A particle in a convex heptagon

The vertices are A(1, 0), B(7, 1), C(7, 4), D(5, 6), E(2, 5), F(0, 3) and G(0, 1). Bound the lowest eigenvalue λ of the continuum −∇² with hard walls.

Bounds are rounded outwards (lower ones down, upper ones up), and mean energies are rounded up. Gaps and errors come from the printed bounds.

Each side has a linear function d that vanishes on it, and a point's distance from it is d/|∇d|.

side | function | length | value at (4, 3) | length/distance
AB | d₁ = 6y + 1 − x | √37 | 15 | 37/15
BC | d₂ = 7 − x | 3 | 3 | 1
CD | d₃ = 11 − x − y | 2√2 | 4 | 1
DE | d₄ = x + 13 − 3y | √10 | 8 | 5/4
EF | d₅ = x + 3 − y | 2√2 | 4 | 1
FG | d₆ = x | 2 | 4 | 1/2
GA | d₇ = x + y − 1 | √2 | 6 | 1/3

The area is S = 31, the perimeter P = 21.316, and the last column adds up to Q = 7.5500. As 4d₁ + 3d₃ + 7d₄ = 128, the inradius is R ≤ 128/(4√37 + 3√2 + 7√10) ≤ 2.525. With j = 2.4048255… the first zero of J₀, the classical inequalities for convex regions give:

name | inequality | bound
Hersch | λ ≥ (π/2R)² | 0.3870
Makai | λ ≥ (πP/4S)² | 0.2916
Faber–Krahn | λ ≥ πj²/S | 0.5860
Pólya–Szegő | λ ≤ j²Q/2S | 0.7043
Pólya | λ ≤ (πP/2S)² | 1.167

Next, |∇ψ|² = (∂yψ)² + (∂xψ)². The longest chords in these directions are (16/3)×(0, 1) (between D and (5, 2/3)) and 7×(1, 0) (between G and B). On a chord t×v, the squared derivative along v costs at least π²/t², so λ ≥ π²(9/256 + 1/49) ≥ 0.5483.

Barta's bound is the infimum of −∇²φ/φ for a positive φ. With φ = d₁^0.9 d₂^0.7 d₃^0.4 d₄^0.8 d₅^0.2 d₆^0.8 d₇^0.2 that ratio is

3.33/d₁² + 0.21/d₂² + 0.48/d₃² + 1.6/d₄² + 0.32/d₅² + 0.16/d₆² + 0.32/d₇² − 1.26/(d₁d₂) + 3.6/(d₁d₃) + 27.36/(d₁d₄) + 2.52/(d₁d₅) + 1.44/(d₁d₆) − 1.8/(d₁d₇) − 0.56/(d₂d₃) + 1.12/(d₂d₄) + 0.28/(d₂d₅) + 1.12/(d₂d₆) + 0.28/(d₂d₇) − 1.28/(d₃d₄) + 0.64/(d₃d₆) + 0.32/(d₃d₇) − 1.28/(d₄d₅) − 1.28/(d₄d₆) + 0.64/(d₄d₇) − 0.32/(d₅d₆) − 0.32/(d₆d₇).

Exact Bernstein coefficients on 17 triangles show it to be at least 0.471. At (3.3, 3.2), where d = (16.9, 3.7, 4.5, 6.7, 3.1, 3.3, 5.5), it is 0.4722. This bound is below Faber–Krahn's.

Crouzeix–Raviart elements prove λ₂ ≥ 1.31, so Temple's bound is mean − variance/(1.31 − mean). The trial states are d₁d₂d₃d₄d₅d₆d₇ times a polynomial. The mean energy and variance below belong to the polynomial that is best for Temple, and Rayleigh's upper bound has its own.

degree | terms | mean | variance | Temple | Rayleigh | gap/Rayleigh | time
0 | 1 | 0.7913 | 0.26122 | 0.2876 | 0.7913 | 64% | 8 ms
1 | 3 | 0.7257 | 0.1718 | 0.4316 | 0.7008 | 38% | 10 ms
2 | 6 | 0.7151 | 0.1648 | 0.4380 | 0.6727 | 35% | 10 ms
4 | 15 | 0.7177 | 0.1336 | 0.4921 | 0.6565 | 25% | 20 ms
6 | 28 | 0.7137 | 0.1085 | 0.5317 | 0.6524 | 19% | 40 ms
8 | 45 | 0.7076 | 0.0932 | 0.5528 | 0.65114 | 15% | 60 ms

Lehmann–Goerisch with 826 quintic finite-element functions gives 0.6502377 ≤ λ ≤ 0.6502388. Measured from the latter, Temple's error at degree 8 is about 110 times Rayleigh's. At E, with 153.4°, ψ grows as r^1.17, but these polynomials as r².